Which types of cubic operator raise the lower bound

Example 1: VP at 2.50 Å (triplet), in 6-31G

VP, with its nuclei 2.50 Å apart along z. We keep 10 electrons in 26 localized ROHF/6-31G orbitals of the triplet, and freeze 28 core electrons. Filled in Hartree–Fock: 1 = dz²(V), 2 = σ(V–P), 3 = s(P), 4 = p(P). Half filled: 5 = dxy(V), 6 = p′(P). Empty: 7 = dx²−y²(V), 8 = dπ(V), 9 = dπ′(V), 10 = σ*(V–P). Outer (empty, and beyond the valence shells): 11–22 = s, px, py, pz, px′, py′, pz′, dxy, dyz, dz², dxz, dx²−y² on V; 23–26 = s, px, py, pz on P.

H is the Hamiltonian in these orbitals, defined by its integrals rounded to doubles, and E₀ is its lowest triplet energy, in this finite basis and not the continuum. Energies are in millihartree, measured from the Hartree–Fock energy, rounded to −1283.34090 hartree. Hartree–Fock means the solution that our iterations reach, which need not be the lowest. Bounds are proved, rounding errors included, and other numbers are only computed. The bounds are rounded outwards, and the windows between them come from the printed numbers, as do percentages. A solve can stop short of its optimum, usually by under 0.1 millihartree, so two solves of the same program can differ slightly.

A lower bound L comes from a semidefinite program that writes H − L as a sum of squares, plus terms that vanish at this electron number and spin. The P, Q and G conditions supply the squares O†O in which O is a sum of terms a_p a_q (P), of terms a†_p a†_q (Q), or of terms a†_p a_q and a constant (G). The T2′ condition supplies (C + u)†(C + u) + (C + v)(C + v)†, whose three-body parts cancel. Here C is a sum of cubic terms a†_p a_q a_r, and u and v are sums of single annihilators. We take the state with S_z = S, and use the terms of T2′ that change S_z by ½. The dual program minimizes the energy over one- and two-electron density matrices that give the vanishing terms a zero mean and no allowed square a negative one. No real state need have these relaxed density matrices. A square's mean is a quadratic form in its coefficients, so each condition says that this form's matrix has no negative eigenvalue. To write it, we normal-order the terms with respect to Hartree–Fock, and count distinct products of spin-orbital operators as orthonormal.

An upper bound comes from a trial state, for which we try two or more choices of orbitals and starting point, suggested by a rough solve with T2′, and keep the most promising. Apart from the bound, we compute the state's second-order perturbation correction, from a random sample of its terms if there are too many to sum.

A selected-CI trial state of about 500,000 determinants in natural orbitals gives E₀ ≤ −228.9, and second-order perturbation theory would lower its energy by 2.1. P, Q and G give E₀ ≥ −306.2, so the window between the bounds is 77.3 wide.

The whole T2′ matrix has rows for 26³ = 17576 index triples pqr. It gives E₀ ≥ −246.1, a window of 17.2. We now build it up by type, with u and v ranging over all orbitals. We sort the orbitals into classes: f = 1–4 (filled); h = 5, 6 (half filled); e = 7–10 (empty valence); o = 11–26 (outer). A pattern such as o†fo stands for the terms a†_p a_q a_r with p in o, one of q and r in f and the other in o, and ∗ is any orbital. Each round tries adding each of several patterns, and keeps the one that gains most. We stop after 11 rounds, or sooner if we have 94% of the whole matrix's gain or fewer than three candidates.

Before trying a change, we find the lowest and the fifth-lowest eigenvalue of the enlarged T2′ matrix at the present relaxed density matrices, in thousandths. A negative eigenvalue is a violation, and any above −0.05 is shown as 0.

We consider the patterns with at most one ∗. A round's candidates are those that hold under 45% of all triples and would add something, counting as one any that would add the same triples. If that makes 20 or more, we cut them down to those that would add at least 10% to our triples, or at least 2% of all triples. If there are more than twelve candidates, we make a quick estimate of the lowest eigenvalue with each, and try the seven with the lowest estimates, and four others at random.

Round 1. We try 11 of the 65 candidates.
pattern | new triples | lowest eigenvalue | fifth
f†ff | 64 | −0.2 | 0
f†h∗ | 400 | −29.2 | −1.2
f†e∗ | 768 | −42.4 | −5.1
h†f∗ | 384 | −9.5 | 0
h†e∗ | 384 | −34.6 | 0
h†o∗ | 1152 | 0 | 0
e†h∗ | 400 | −28.1 | −0.6
e†e∗ | 768 | −67.5 | −20.0
∗†fh | 416 | −1.4 | −0.2
∗†fe | 832 | −34.0 | −6.4
∗†he | 416 | −59.7 | −20.9
Gains (here and below, from the unrounded bounds), largest first: e†e∗ 1.6, ∗†he 0.69, ∗†fe 0.42, f†e∗ 0.28, h†e∗ 0.13, f†h∗ 0.08, e†h∗ 0.04, f†ff 0.00, h†f∗ 0.00, h†o∗ 0.00, ∗†fh 0.00.
We add e†e∗, which makes 768 triples and gives E₀ ≥ −304.6, a window of 75.7.

Round 2, with e†e∗. We try 11 of the 45 candidates.
pattern | new triples | lowest eigenvalue | fifth
f†h∗ | 400 | −74.9 | −34.5
f†e∗ | 768 | −78.4 | −42.8
h†f∗ | 384 | −53.9 | −26.8
h†h∗ | 200 | −67.0 | −36.5
h†e∗ | 384 | −65.4 | −35.9
e†o∗ | 1792 | −4.9 | −2.8
o†ee | 256 | −2.9 | −1.6
o†e∗ | 3072 | −9.8 | −7.5
o†oo | 4096 | −2.6 | −1.6
∗†fh | 416 | −63.2 | −35.4
∗†he | 352 | −70.6 | −29.3
Gains, largest first: f†e∗ 4.9, h†e∗ 4.0, ∗†he 3.5, o†e∗ 3.1, ∗†fh 3.0, f†h∗ 2.9, h†h∗ 2.8, h†f∗ 2.1, e†o∗ 0.26, o†oo 0.13, o†ee 0.10.
We add f†e∗, which makes 1536 triples and gives E₀ ≥ −299.7, a window of 70.8.

Round 3, with e†e∗ and f†e∗. We try 11 of the 40 candidates.
pattern | new triples | lowest eigenvalue | fifth
f†h∗ | 336 | −35.7 | −16.3
h†f∗ | 384 | −35.7 | −16.5
h†h∗ | 200 | −38.9 | −20.6
h†e∗ | 384 | −37.5 | −26.2
e†fo | 512 | −5.8 | −3.0
e†f∗ | 640 | −25.7 | −15.5
o†fe | 512 | −6.3 | −3.8
∗†ff | 416 | −28.4 | −19.1
∗†fh | 416 | −35.1 | −25.1
∗†fo | 3328 | −20.4 | −12.9
∗†oo | 6656 | −20.3 | −7.7
Gains, largest first: ∗†fo 5.9, ∗†ff 4.8, h†e∗ 3.4, ∗†fh 3.1, h†h∗ 2.6, ∗†oo 2.4, h†f∗ 2.2, e†f∗ 1.8, f†h∗ 1.5, o†fe 0.79, e†fo 0.42.
We add ∗†fo, which makes 4864 triples and gives E₀ ≥ −293.8, a window of 64.9.

Round 4, with e†e∗, f†e∗ and ∗†fo. We try 11 of the 20 candidates.
pattern | new triples | lowest eigenvalue | fifth
f†oo | 1024 | −5.0 | −1.3
f†o∗ | 1280 | −11.4 | −3.2
h†e∗ | 384 | −38.0 | −24.0
h†o∗ | 896 | −4.7 | −2.8
o†f∗ | 1024 | −12.1 | −10.9
o†eo | 2048 | −5.8 | −4.1
o†e∗ | 3072 | −10.3 | −7.7
∗†ff | 416 | −23.3 | −14.5
∗†fh | 416 | −34.7 | −21.1
∗†fe | 576 | −22.4 | −10.5
∗†oo | 6656 | −8.9 | −4.7
Gains, largest first: o†e∗ 9.1, ∗†ff 6.7, o†f∗ 6.4, ∗†fh 5.6, h†e∗ 5.2, ∗†oo 4.8, f†o∗ 3.6, ∗†fe 3.2, o†eo 2.6, f†oo 1.8, h†o∗ 1.5.
We add o†e∗, which makes 7936 triples and gives E₀ ≥ −284.7, a window of 55.8.

Round 5, with e†e∗, f†e∗, ∗†fo and o†e∗. We try 11 of the 15 candidates.
pattern | new triples | lowest eigenvalue | fifth
f†oo | 1024 | −4.3 | −0.6
f†o∗ | 1280 | −10.5 | −1.7
h†e∗ | 384 | −33.8 | −20.5
h†oo | 512 | −1.1 | −0.4
e†oo | 1024 | −0.6 | −0.3
o†f∗ | 512 | −8.6 | −6.9
o†ho | 1024 | −4.1 | −2.6
∗†ff | 416 | −21.7 | −13.1
∗†fh | 416 | −31.9 | −19.0
∗†ho | 1664 | −8.0 | −4.3
∗†oo | 6656 | −6.7 | −3.3
Gains, largest first: ∗†ff 9.7, ∗†fh 8.7, h†e∗ 7.0, o†f∗ 6.0, ∗†oo 5.4, ∗†ho 5.1, f†o∗ 3.6, f†oo 1.8, o†ho 1.7, h†oo 0.40, e†oo 0.35.
We add ∗†ff, which makes 8352 triples and gives E₀ ≥ −275.0, a window of 46.1.

Round 6, with e†e∗, f†e∗, ∗†fo, o†e∗ and ∗†ff. We try 11 of the 13 candidates.
pattern | new triples | lowest eigenvalue | fifth
f†oo | 1024 | −2.4 | −0.9
f†o∗ | 1280 | −6.3 | −1.4
h†e∗ | 384 | −32.2 | −20.5
h†o∗ | 896 | −3.7 | −2.1
e†oo | 1024 | −0.9 | −0.2
e†o∗ | 1280 | −2.6 | −1.0
o†ho | 1024 | −2.0 | −1.3
o†h∗ | 1344 | −9.3 | −4.6
∗†fh | 416 | −32.1 | −19.1
∗†ho | 1664 | −5.9 | −4.1
∗†oo | 6656 | −4.6 | −2.8
Gains, largest first: ∗†fh 13.4, h†e∗ 7.4, o†h∗ 6.8, ∗†ho 4.7, ∗†oo 4.5, f†o∗ 2.5, h†o∗ 2.2, o†ho 1.8, f†oo 1.2, e†o∗ 1.0, e†oo 0.33.
We add ∗†fh, which makes 8768 triples and gives E₀ ≥ −261.6, a window of 32.7.

Round 7, with e†e∗, f†e∗, ∗†fo, o†e∗, ∗†ff and ∗†fh.
pattern | new triples | lowest eigenvalue | fifth
f†oo | 1024 | −1.6 | −0.7
f†o∗ | 1280 | −4.7 | −1.8
h†e∗ | 384 | −25.2 | −15.1
h†oo | 512 | −0.6 | −0.3
h†o∗ | 896 | −2.0 | −1.0
e†oo | 1024 | −0.6 | −0.3
e†o∗ | 1280 | −2.4 | −0.8
o†ho | 1024 | −3.3 | −1.7
o†h∗ | 1088 | −6.1 | −1.9
o†oo | 4096 | −3.1 | −1.0
∗†ho | 1664 | −5.1 | −3.3
∗†oo | 6656 | −3.2 | −1.7
Gains, largest first: h†e∗ 6.9, ∗†ho 4.0, ∗†oo 2.7, o†h∗ 2.6, f†o∗ 1.9, o†ho 1.7, o†oo 1.5, h†o∗ 1.3, e†o∗ 0.98, f†oo 0.83, e†oo 0.28, h†oo 0.24.
We add h†e∗, which makes 9152 triples and gives E₀ ≥ −254.7, a window of 25.8.

Round 8, with e†e∗, f†e∗, ∗†fo, o†e∗, ∗†ff, ∗†fh and h†e∗.
pattern | new triples | lowest eigenvalue | fifth
f†oo | 1024 | −1.7 | −0.5
f†o∗ | 1280 | −4.7 | −1.4
h†oo | 512 | −0.4 | −0.2
h†o∗ | 640 | −1.7 | −0.4
e†oo | 1024 | −0.6 | −0.1
e†o∗ | 1280 | −0.9 | −0.3
o†ho | 1024 | −3.4 | −1.3
o†h∗ | 1088 | −6.0 | −1.6
o†oo | 4096 | −3.1 | −1.0
∗†ho | 1664 | −4.9 | −2.6
∗†oo | 6656 | −3.3 | −1.8
Gains, largest first: ∗†ho 3.4, ∗†oo 2.8, o†h∗ 2.5, f†o∗ 1.8, o†ho 1.6, o†oo 1.6, f†oo 0.84, h†o∗ 0.82, e†o∗ 0.68, e†oo 0.29, h†oo 0.26.
We add ∗†ho, which makes 10816 triples and gives E₀ ≥ −251.3, a window of 22.4.

Round 9, with e†e∗, f†e∗, ∗†fo, o†e∗, ∗†ff, ∗†fh, h†e∗ and ∗†ho.
pattern | new triples | lowest eigenvalue | fifth
f†hh | 16 | −1.7 | −0.6
f†oo | 1024 | −1.4 | −0.7
h†hh | 8 | −7.1 | −0.7
h†oo | 512 | −0.7 | −0.2
e†hh | 16 | −1.2 | −0.6
e†oo | 1024 | −0.6 | −0.1
o†hh | 64 | −2.9 | −0.6
o†oo | 4096 | −1.3 | −0.7
∗†hh | 104 | −8.9 | −2.9
∗†oo | 6656 | −2.7 | −1.4
Gains, largest first: ∗†hh 2.9, ∗†oo 2.9, o†oo 1.3, o†hh 0.88, h†hh 0.85, f†oo 0.84, e†hh 0.28, e†oo 0.28, f†hh 0.23, h†oo 0.19.
We add ∗†hh, which makes 10920 triples and gives E₀ ≥ −248.4, a window of 19.5.

So 62% of the triples gain 57.8 of the possible 60.1, or 96%.

Example 2: VHO with its V–O bond stretched to 1.90 Å (triplet), in 6-31G

The definitions and methods carry over from above, with every symbol now referring to this example.

VHO, linear at the metal, with its V–O bond stretched from 1.61 to 1.90 Å. Its nuclei are fixed at these points, in Å:
V 0 0 0.422
H 0 0 2.102
O 0 0 −1.478
We keep 12 electrons in 28 localized ROHF/6-31G orbitals of the triplet, and freeze 20 core electrons. Filled in Hartree–Fock: 1 = σ(V–H), 2 = σ(V–O), 3 = πx(V–O), 4 = πy(V–O), 5 = s(O). Half filled: 6 = dxy(V), 7 = dx²−y²(V). Empty: 8 = sd(V), 9 = σ*(H–V–O), 10 = πy*(V–O), 11 = πx*(V–O). Outer (empty, and beyond the valence shells): 12–23 = s, px, py, pz, px′, py′, pz′, dxy, dyz, dz², dxz, dx²−y² on V; 24 = s on H; 25–28 = s, px, py, pz on O.

Energies are in millihartree, measured from the Hartree–Fock energy, rounded to −1018.07238 hartree.

A selected-CI trial state of about 1 million determinants in natural orbitals gives E₀ ≤ −308.3, and second-order perturbation theory would lower its energy by 1.7. P, Q and G give E₀ ≥ −382.9, so the window between the bounds is 74.6 wide.

The whole T2′ matrix has rows for 28³ = 21952 index triples pqr. It gives E₀ ≥ −319.4, a window of 11.1. We now build it up by type, with u and v ranging over all orbitals. We sort the orbitals into classes: n = 5 (filled, on one atom); f = 1–4 (other filled); h = 6, 7 (half filled); e = 8–28 (empty). A pattern such as e†ne stands for the terms a†_p a_q a_r with p in e, one of q and r in n and the other in e, and ∗ is any orbital.

We consider the patterns with at most one ∗.

Round 1. We try 11 of the 64 candidates.
pattern | new triples | lowest eigenvalue | fifth
n†fh | 16 | 0 | 0
n†h∗ | 108 | 0 | 0
f†e∗ | 2940 | −10.0 | −5.4
h†ff | 32 | 0 | 0
h†h∗ | 216 | 0 | 0
h†e∗ | 1470 | −22.7 | −0.2
e†f∗ | 4368 | −21.5 | −10.1
∗†ff | 448 | −7.0 | −0.7
∗†fe | 4704 | −13.2 | −7.8
∗†hh | 112 | −19.0 | 0
∗†he | 2352 | −34.8 | −1.0
Gains (here and below, from the unrounded bounds), largest first: e†f∗ 11.3, ∗†fe 4.6, f†e∗ 1.7, ∗†he 0.79, ∗†ff 0.59, h†e∗ 0.49, ∗†hh 0.18, n†fh 0.00, n†h∗ 0.00, h†ff 0.00, h†h∗ 0.00.
We add e†f∗, which makes 4368 triples and gives E₀ ≥ −371.6, a window of 63.3.

Round 2, with e†f∗. We try 11 of the 16 candidates.
pattern | new triples | lowest eigenvalue | fifth
n†ee | 441 | −3.2 | −0.2
f†fe | 672 | −10.4 | −4.6
f†f∗ | 832 | −15.4 | −10.7
f†e∗ | 2940 | −15.4 | −9.3
h†ee | 882 | −4.0 | −0.6
h†e∗ | 1470 | −38.4 | −14.8
e†h∗ | 1932 | −8.8 | −3.7
e†ee | 9261 | −14.5 | −7.6
∗†ne | 1176 | −5.8 | −2.6
∗†fe | 1176 | −20.9 | −13.8
∗†he | 2352 | −39.6 | −7.2
Gains, largest first: e†ee 9.7, f†e∗ 8.1, f†f∗ 7.5, ∗†fe 6.3, ∗†he 5.6, ∗†ne 5.4, e†h∗ 4.7, h†e∗ 4.2, f†fe 3.9, n†ee 0.94, h†ee 0.55.
We add e†ee, which makes 13629 triples and gives E₀ ≥ −361.9, a window of 53.6.

Round 3, with e†f∗ and e†ee. We try 11 of the 15 candidates.
pattern | new triples | lowest eigenvalue | fifth
n†e∗ | 735 | −6.1 | −4.2
f†fe | 672 | −6.3 | −5.6
f†f∗ | 832 | −10.9 | −9.5
f†ee | 1764 | −12.1 | −2.6
f†e∗ | 2940 | −24.5 | −8.6
h†e∗ | 1470 | −45.6 | −12.9
e†he | 1764 | −23.9 | −6.1
e†h∗ | 1932 | −42.3 | −6.4
∗†ne | 1176 | −4.6 | −1.9
∗†fe | 1176 | −21.5 | −13.1
∗†he | 2352 | −53.4 | −22.8
Gains, largest first: f†e∗ 11.4, f†f∗ 9.4, ∗†fe 8.6, ∗†he 7.1, e†h∗ 6.1, ∗†ne 5.5, f†fe 5.4, h†e∗ 5.4, n†e∗ 4.8, e†he 4.3, f†ee 2.8.
We add f†e∗, which makes 16569 triples and gives E₀ ≥ −350.5, a window of 42.2.

Round 4, with e†f∗, e†ee and f†e∗.
pattern | new triples | lowest eigenvalue | fifth
n†ee | 441 | −3.8 | −0.8
n†e∗ | 735 | −7.6 | −3.3
h†ee | 882 | −18.1 | −1.1
h†e∗ | 1470 | −55.5 | −14.0
e†ne | 882 | −2.4 | −0.7
e†n∗ | 987 | −2.4 | −1.6
e†he | 1764 | −51.7 | −22.2
e†h∗ | 1932 | −71.9 | −30.1
∗†ne | 1008 | −3.0 | −1.9
∗†fe | 504 | −18.0 | −8.7
∗†he | 2016 | −63.6 | −30.4
Gains, largest first: ∗†he 9.2, e†h∗ 8.4, h†e∗ 7.6, n†e∗ 7.5, e†he 6.2, ∗†ne 5.3, e†n∗ 5.0, ∗†fe 3.9, e†ne 3.1, n†ee 2.4, h†ee 1.6.
We add ∗†he, which makes 18585 triples and gives E₀ ≥ −341.3, a window of 33.0.

Round 5, with e†f∗, e†ee, f†e∗ and ∗†he.
pattern | new triples | lowest eigenvalue | fifth
n†ee | 441 | −3.5 | −1.1
n†e∗ | 651 | −6.9 | −2.6
h†ee | 882 | −16.3 | −1.9
h†e∗ | 1302 | −22.0 | −4.2
e†ne | 882 | −1.8 | −0.7
e†n∗ | 987 | −1.9 | −1.6
∗†ne | 1008 | −2.2 | −0.8
∗†fe | 504 | −3.9 | −2.2
Gains, largest first: n†e∗ 5.8, e†n∗ 5.1, h†e∗ 3.7, n†ee 3.4, ∗†ne 3.4, ∗†fe 3.3, e†ne 3.1, h†ee 2.2.
We add n†e∗, which makes 19236 triples and gives E₀ ≥ −335.5, a window of 27.2.

Round 6, with e†f∗, e†ee, f†e∗, ∗†he and n†e∗.
pattern | new triples | lowest eigenvalue | fifth
h†ee | 882 | −17.0 | −2.4
h†e∗ | 1302 | −22.3 | −4.9
e†ne | 882 | −0.8 | −0.6
e†n∗ | 987 | −1.4 | −0.9
∗†ne | 966 | −0.8 | −0.7
Gains, largest first: h†e∗ 4.0, e†n∗ 3.7, h†ee 2.6, ∗†ne 2.4, e†ne 2.3.
We add h†e∗, which makes 20538 triples and gives E₀ ≥ −331.5, a window of 23.2.

So 94% of the triples gain 51.4 of the possible 63.5, or 81%.

Example 3: PCl at 2.65 Å (triplet), in 6-31G*

The definitions and methods carry over from above, with every symbol now referring to this example.

PCl, with its nuclei 2.65 Å apart along z. We keep 12 electrons in 26 localized ROHF/6-31G* orbitals of the triplet, and freeze 20 core electrons. Filled in Hartree–Fock: 1 = s(P), 2 = σ(P–Cl), 3 = s(Cl), 4 = px(Cl), 5 = py(Cl). Half filled: 6 = px(P), 7 = py(P). Empty: 8 = σ*(P–Cl). Outer (empty, and beyond the valence shells): 9–17 = s, px, py, pz, dxy, dyz, dz², dxz, dx²−y² on P; 18–26 = s, px, py, pz, dxy, dyz, dz², dxz, dx²−y² on Cl.

Energies are in millihartree, measured from the Hartree–Fock energy, rounded to −800.13505 hartree.

A selected-CI trial state of about 2 million determinants in localized orbitals gives E₀ ≤ −244.3, and second-order perturbation theory would lower its energy by 0.48. P, Q and G give E₀ ≥ −317.9, so the window between the bounds is 73.6 wide.

The whole T2′ matrix has rows for 26³ = 17576 index triples pqr. It gives E₀ ≥ −248.0, a window of 3.7. We now build it up by type, with u and v ranging over all orbitals. We sort the orbitals into classes: f = 1–5 (filled); h = 6, 7 (half filled); e = 8 (empty valence); o = 9–26 (outer). A pattern such as o†fo stands for the terms a†_p a_q a_r with p in o, one of q and r in f and the other in o, and ∗ is any orbital.

We consider the patterns with at most one ∗.

Round 1. We try 11 of the 64 candidates.
pattern | new triples | lowest eigenvalue | fifth
f†ff | 125 | −7.1 | −5.5
f†f∗ | 1175 | −9.2 | −7.9
f†hh | 20 | −0.1 | 0
f†h∗ | 500 | −10.7 | −5.3
f†oo | 1620 | −7.6 | 0
f†o∗ | 3060 | −22.4 | −3.1
h†oo | 648 | 0 | 0
h†o∗ | 1224 | −1.9 | −1.7
o†ee | 18 | 0 | 0
∗†ff | 650 | −10.4 | −6.1
∗†fo | 4680 | −9.0 | −3.6
Gains (here and below, from the unrounded bounds), largest first: ∗†ff 15.3, ∗†fo 11.4, f†o∗ 10.5, f†f∗ 2.2, f†oo 2.0, f†ff 0.58, f†h∗ 0.26, h†o∗ 0.02, f†hh 0.00, h†oo 0.00, o†ee 0.00.
We add ∗†ff, which makes 650 triples and gives E₀ ≥ −302.6, a window of 58.3.

Round 2, with ∗†ff. We try 11 of the 41 candidates.
pattern | new triples | lowest eigenvalue | fifth
f†f∗ | 1050 | −9.9 | −5.8
f†e∗ | 255 | −13.3 | −6.1
f†oo | 1620 | −6.5 | −1.8
f†o∗ | 3060 | −15.0 | −5.1
h†e∗ | 102 | −7.2 | −0.5
h†o∗ | 1224 | −17.6 | −2.1
e†ho | 72 | −0.3 | −0.1
o†f∗ | 3780 | −10.1 | −5.3
o†oo | 5832 | −4.1 | −3.2
∗†fe | 260 | −10.1 | −5.3
∗†ho | 1872 | −10.8 | −2.7
Gains, largest first: o†f∗ 15.9, f†o∗ 10.1, ∗†fe 5.7, f†f∗ 5.3, o†oo 5.2, h†o∗ 3.4, ∗†ho 3.3, f†e∗ 1.7, f†oo 1.4, h†e∗ 0.35, e†ho 0.08.
We add o†f∗, which makes 4430 triples and gives E₀ ≥ −286.7, a window of 42.4.

Round 3, with ∗†ff and o†f∗. We try 11 of the 19 candidates.
pattern | new triples | lowest eigenvalue | fifth
f†f∗ | 1050 | −8.9 | −5.4
f†h∗ | 500 | −7.2 | −5.3
f†oo | 1620 | −4.0 | −1.6
f†o∗ | 3060 | −10.6 | −5.5
h†f∗ | 420 | −5.8 | −3.1
h†oo | 648 | −0.5 | −0.1
h†o∗ | 1224 | −14.3 | −2.1
o†h∗ | 1440 | −2.8 | −1.7
o†e∗ | 738 | −4.3 | −1.3
∗†fo | 1440 | −6.7 | −2.2
∗†ho | 1872 | −10.0 | −2.9
Gains, largest first: f†o∗ 10.4, ∗†fo 9.2, f†f∗ 9.1, ∗†ho 6.1, h†o∗ 5.6, h†f∗ 4.1, f†h∗ 3.5, o†h∗ 3.1, f†oo 2.4, o†e∗ 2.1, h†oo 0.34.
We add f†o∗, which makes 7490 triples and gives E₀ ≥ −276.2, a window of 31.9.

Round 4, with ∗†ff, o†f∗ and f†o∗. We try 11 of the 13 candidates.
pattern | new triples | lowest eigenvalue | fifth
h†fo | 360 | −3.1 | −1.3
h†f∗ | 420 | −4.4 | −2.6
h†oo | 648 | −1.0 | −0.1
h†o∗ | 1224 | −15.2 | −2.0
e†o∗ | 612 | −2.9 | −0.9
o†ho | 1296 | −2.4 | −1.1
o†h∗ | 1440 | −2.4 | −1.4
o†eo | 648 | −2.4 | −0.7
∗†fo | 540 | −4.5 | −2.1
∗†ho | 1512 | −8.1 | −1.5
∗†eo | 756 | −3.5 | −1.0
Gains, largest first: h†o∗ 5.4, ∗†ho 4.9, h†f∗ 3.9, o†h∗ 3.8, ∗†fo 3.3, e†o∗ 3.2, o†ho 2.8, ∗†eo 2.5, o†eo 1.4, h†fo 1.3, h†oo 0.49.
We add h†o∗, which makes 8714 triples and gives E₀ ≥ −270.8, a window of 26.5.

Round 5, with ∗†ff, o†f∗, f†o∗ and h†o∗.
pattern | new triples | lowest eigenvalue | fifth
e†o∗ | 612 | −4.0 | −0.9
o†ho | 1296 | −1.1 | −0.8
o†h∗ | 1440 | −1.4 | −1.0
o†eo | 648 | −2.6 | −0.7
o†e∗ | 738 | −2.8 | −0.9
o†oo | 5832 | −1.1 | −0.8
∗†ho | 1368 | −2.7 | −0.9
∗†eo | 684 | −2.7 | −0.9
Gains, largest first: e†o∗ 4.1, o†h∗ 2.6, ∗†ho 2.6, o†oo 2.4, o†e∗ 2.2, ∗†eo 2.0, o†ho 1.9, o†eo 1.5.
We add e†o∗, which makes 9326 triples and gives E₀ ≥ −266.7, a window of 22.4.

Round 6, with ∗†ff, o†f∗, f†o∗, h†o∗ and e†o∗.
pattern | new triples | lowest eigenvalue | fifth
o†ho | 1296 | −1.0 | −0.6
o†h∗ | 1440 | −1.2 | −1.0
o†eo | 648 | −0.8 | −0.4
o†e∗ | 738 | −1.2 | −0.8
o†oo | 5832 | −0.9 | −0.6
Gains, largest first: o†h∗ 2.8, o†oo 2.4, o†ho 2.0, o†e∗ 1.7, o†eo 0.92.
We add o†h∗, which makes 10766 triples and gives E₀ ≥ −263.9, a window of 19.6.

Round 7, with ∗†ff, o†f∗, f†o∗, h†o∗, e†o∗ and o†h∗.
pattern | new triples | lowest eigenvalue | fifth
o†eo | 648 | −0.7 | −0.4
o†e∗ | 666 | −0.7 | −0.5
o†oo | 5832 | −0.6 | −0.6
Gains, largest first: o†oo 2.7, o†e∗ 1.6, o†eo 1.4.
We add o†oo, which makes 16598 triples and gives E₀ ≥ −261.2, a window of 16.9.

So 94% of the triples gain 56.7 of the possible 69.9, or 81%.

Example 4: the phosphino radical with its P–H3 bond stretched to 2.40 Å, in 6-31G*

The definitions and methods carry over from above, with every symbol now referring to this example.

The phosphino radical (H₂P, SMILES [PH2]), with its P–H3 bond stretched from 1.39 to 2.40 Å. Its nuclei are fixed at these points, in Å:
P 0.111 −0.118 0
H2 −1.239 −0.46 0
H3 −0.422 2.223 0
We keep 7 electrons in 17 localized ROHF/6-31G* orbitals of the doublet, and freeze 10 core electrons. Filled in Hartree–Fock: 1 = s(P), 2 = σ(P–H2), 3 = σ(P–H3). Half filled: 4 = pz(P). Empty: 5 = σ*(P–H2), 6 = σ*(P–H3). Outer (empty, and beyond the valence shells): 7–15 = s, px, py, pz, dxy, dyz, dz², dxz, dx²−y² on P; 16 = s on H2; 17 = s on H3.

H is the Hamiltonian in these orbitals, defined by its integrals rounded to doubles, and E₀ is its lowest doublet energy, in this finite basis and not the continuum. Energies are in millihartree, measured from the Hartree–Fock energy, rounded to −341.72279 hartree.

A selected-CI trial state of about 200,000 determinants in natural orbitals gives E₀ ≤ −155.1, and second-order perturbation theory would lower its energy by 0.01. P, Q and G give E₀ ≥ −182.2, so the window between the bounds is 27.1 wide.

The whole T2′ matrix has rows for 17³ = 4913 index triples pqr. It gives E₀ ≥ −156.2, a window of 1.1. We now build it up by type, with u and v ranging over all orbitals. We sort the orbitals into classes: f = 1–3 (filled); h = 4 (half filled); e = 5, 6 (empty valence); o = 7–17 (outer). A pattern such as o†fo stands for the terms a†_p a_q a_r with p in o, one of q and r in f and the other in o, and ∗ is any orbital.

We consider the patterns with at most one ∗.

Round 1. We try 11 of the 65 candidates.
pattern | new triples | lowest eigenvalue | fifth
f†f∗ | 279 | −5.7 | −3.7
f†h∗ | 99 | −2.8 | 0
f†e∗ | 192 | −3.1 | −0.8
f†o∗ | 759 | −4.6 | 0
h†f∗ | 93 | −2.4 | 0
e†h∗ | 66 | 0 | 0
o†fh | 66 | 0 | 0
o†fe | 132 | 0 | 0
o†oo | 1331 | −0.2 | 0
∗†ff | 153 | −3.9 | −2.0
∗†fe | 204 | −2.5 | −1.1
Gains (here and below, from the unrounded bounds), largest first: ∗†ff 1.2, f†f∗ 0.25, f†o∗ 0.20, ∗†fe 0.08, f†e∗ 0.04, f†h∗ 0.00, h†f∗ 0.00, e†h∗ 0.00, o†fh 0.00, o†fe 0.00, o†oo 0.00.
We add ∗†ff, which makes 153 triples and gives E₀ ≥ −181.0, a window of 25.9.

Round 2, with ∗†ff. We try 11 of the 47 candidates.
pattern | new triples | lowest eigenvalue | fifth
f†fe | 36 | −5.9 | −3.9
f†f∗ | 252 | −7.6 | −5.2
f†e∗ | 192 | −10.0 | −6.5
f†o∗ | 759 | −9.6 | −1.6
e†f∗ | 168 | −3.4 | −2.5
o†fo | 726 | −2.3 | −1.4
o†f∗ | 924 | −5.0 | −2.8
o†h∗ | 363 | −3.9 | −1.8
o†ee | 44 | −0.5 | −0.2
∗†fh | 102 | −5.1 | −3.6
∗†fe | 204 | −8.4 | −5.8
Gains, largest first: o†f∗ 5.9, ∗†fh 4.6, ∗†fe 2.8, o†h∗ 2.7, f†f∗ 1.6, f†o∗ 1.6, f†e∗ 1.4, e†f∗ 1.4, o†fo 1.2, f†fe 0.89, o†ee 0.08.
We add o†f∗, which makes 1077 triples and gives E₀ ≥ −175.1, a window of 20.0.

Round 3, with ∗†ff and o†f∗. We try 11 of the 23 candidates.
pattern | new triples | lowest eigenvalue | fifth
f†fo | 198 | −1.0 | −0.4
f†f∗ | 252 | −7.6 | −5.3
f†h∗ | 99 | −5.2 | −1.8
f†e∗ | 192 | −11.4 | −7.2
f†o∗ | 759 | −6.8 | −2.8
e†fo | 132 | −1.6 | −0.6
e†f∗ | 168 | −4.4 | −2.7
e†e∗ | 128 | −5.4 | −3.3
o†e∗ | 572 | −1.8 | −1.2
∗†eo | 748 | −3.4 | −1.4
∗†oo | 2057 | −1.1 | −0.7
Gains, largest first: e†f∗ 4.6, f†e∗ 3.9, f†f∗ 3.1, e†e∗ 2.9, f†o∗ 2.4, ∗†eo 2.2, o†e∗ 1.8, f†h∗ 1.2, ∗†oo 1.2, e†fo 0.84, f†fo 0.82.
We add e†f∗, which makes 1245 triples and gives E₀ ≥ −170.5, a window of 15.4.

Round 4, with ∗†ff, o†f∗ and e†f∗. We try 11 of the 21 candidates.
pattern | new triples | lowest eigenvalue | fifth
f†f∗ | 252 | −8.9 | −5.3
f†h∗ | 99 | −5.5 | −2.6
f†e∗ | 192 | −11.8 | −8.4
f†oo | 363 | −1.3 | −0.2
f†o∗ | 759 | −6.6 | −2.2
h†o∗ | 253 | −3.9 | −0.9
e†oo | 242 | −0.2 | −0.1
o†ho | 242 | −0.8 | −0.5
∗†fo | 264 | −1.9 | −0.7
∗†ho | 374 | −3.4 | −0.9
∗†eo | 748 | −4.1 | −1.4
Gains, largest first: f†e∗ 3.6, f†f∗ 3.5, f†o∗ 3.3, ∗†ho 2.5, ∗†eo 2.3, h†o∗ 1.8, ∗†fo 1.6, f†h∗ 1.4, o†ho 0.92, f†oo 0.60, e†oo 0.16.
We add f†e∗, which makes 1437 triples and gives E₀ ≥ −166.9, a window of 11.8.

Round 5, with ∗†ff, o†f∗, e†f∗ and f†e∗. We try 11 of the 18 candidates.
pattern | new triples | lowest eigenvalue | fifth
f†f∗ | 216 | −2.4 | −1.2
f†oo | 363 | −2.4 | −0.4
f†o∗ | 627 | −4.2 | −1.2
h†oo | 121 | −0.1 | −0.1
h†o∗ | 253 | −3.2 | −1.0
e†o∗ | 374 | −1.5 | −0.3
o†h∗ | 297 | −2.2 | −1.3
o†e∗ | 572 | −2.2 | −1.3
o†oo | 1331 | −1.2 | −0.6
∗†ho | 374 | −2.8 | −1.1
∗†oo | 2057 | −2.7 | −1.1
Gains, largest first: f†o∗ 2.5, ∗†ho 2.5, o†h∗ 2.4, ∗†oo 2.4, o†e∗ 2.3, h†o∗ 1.8, f†f∗ 1.3, o†oo 1.3, f†oo 1.2, e†o∗ 0.81, h†oo 0.15.
We add f†o∗, which makes 2064 triples and gives E₀ ≥ −164.4, a window of 9.3.

Round 6, with ∗†ff, o†f∗, e†f∗, f†e∗ and f†o∗. We try 11 of the 13 candidates.
pattern | new triples | lowest eigenvalue | fifth
h†o∗ | 253 | −4.1 | −1.1
e†e∗ | 104 | −0.6 | −0.4
e†oo | 242 | −0.3 | −0.1
e†o∗ | 374 | −1.4 | −0.4
o†ho | 242 | −1.1 | −0.5
o†h∗ | 297 | −1.6 | −1.1
o†eo | 484 | −0.6 | −0.4
o†e∗ | 572 | −1.6 | −1.1
∗†ho | 308 | −1.6 | −0.9
∗†eo | 616 | −1.8 | −0.6
∗†oo | 1694 | −0.7 | −0.5
Gains, largest first: o†h∗ 2.2, o†e∗ 2.2, h†o∗ 1.8, ∗†ho 1.8, ∗†eo 1.4, ∗†oo 1.2, o†ho 1.1, e†o∗ 0.85, o†eo 0.76, e†e∗ 0.54, e†oo 0.14.
We add o†h∗, which makes 2361 triples and gives E₀ ≥ −162.3, a window of 7.2.

Round 7, with ∗†ff, o†f∗, e†f∗, f†e∗, f†o∗ and o†h∗.
pattern | new triples | lowest eigenvalue | fifth
h†oo | 121 | −0.2 | −0.1
h†o∗ | 253 | −2.7 | −0.5
e†e∗ | 104 | −0.5 | −0.3
e†oo | 242 | −0.1 | −0.1
e†o∗ | 374 | −1.2 | −0.2
o†eo | 484 | −0.4 | −0.3
o†e∗ | 528 | −0.7 | −0.4
o†oo | 1331 | −0.2 | −0.2
∗†eo | 616 | −1.3 | −0.4
∗†oo | 1694 | −0.5 | −0.3
Gains, largest first: h†o∗ 1.5, ∗†eo 1.4, o†e∗ 1.1, ∗†oo 0.97, o†eo 0.79, e†o∗ 0.73, o†oo 0.53, e†e∗ 0.45, h†oo 0.23, e†oo 0.15.
We add h†o∗, which makes 2614 triples and gives E₀ ≥ −160.8, a window of 5.7.

Round 8, with ∗†ff, o†f∗, e†f∗, f†e∗, f†o∗, o†h∗ and h†o∗.
pattern | new triples | lowest eigenvalue | fifth
e†e∗ | 104 | −0.5 | −0.3
e†oo | 242 | −0.1 | −0.1
e†o∗ | 374 | −1.4 | −0.2
o†eo | 484 | −0.4 | −0.3
o†e∗ | 528 | −0.7 | −0.4
o†oo | 1331 | −0.2 | −0.1
∗†eo | 572 | −0.5 | −0.3
∗†oo | 1573 | −0.3 | −0.2
Gains, largest first: o†e∗ 1.0, ∗†eo 0.96, e†o∗ 0.84, o†eo 0.75, ∗†oo 0.72, o†oo 0.53, e†e∗ 0.45, e†oo 0.20.
We add o†e∗, which makes 3142 triples and gives E₀ ≥ −159.7, a window of 4.6.

Round 9, with ∗†ff, o†f∗, e†f∗, f†e∗, f†o∗, o†h∗, h†o∗ and o†e∗.
pattern | new triples | lowest eigenvalue | fifth
e†e∗ | 104 | −0.4 | −0.2
e†oo | 242 | −0.2 | −0.1
e†o∗ | 374 | −1.1 | −0.3
o†oo | 1331 | −0.3 | −0.2
∗†oo | 1573 | −0.4 | −0.3
Gains, largest first: ∗†oo 0.92, e†o∗ 0.79, o†oo 0.60, e†e∗ 0.39, e†oo 0.21.
We add ∗†oo, which makes 4715 triples and gives E₀ ≥ −158.8, a window of 3.7.

So 96% of the triples gain 23.4 of the possible 26.0, or 90%.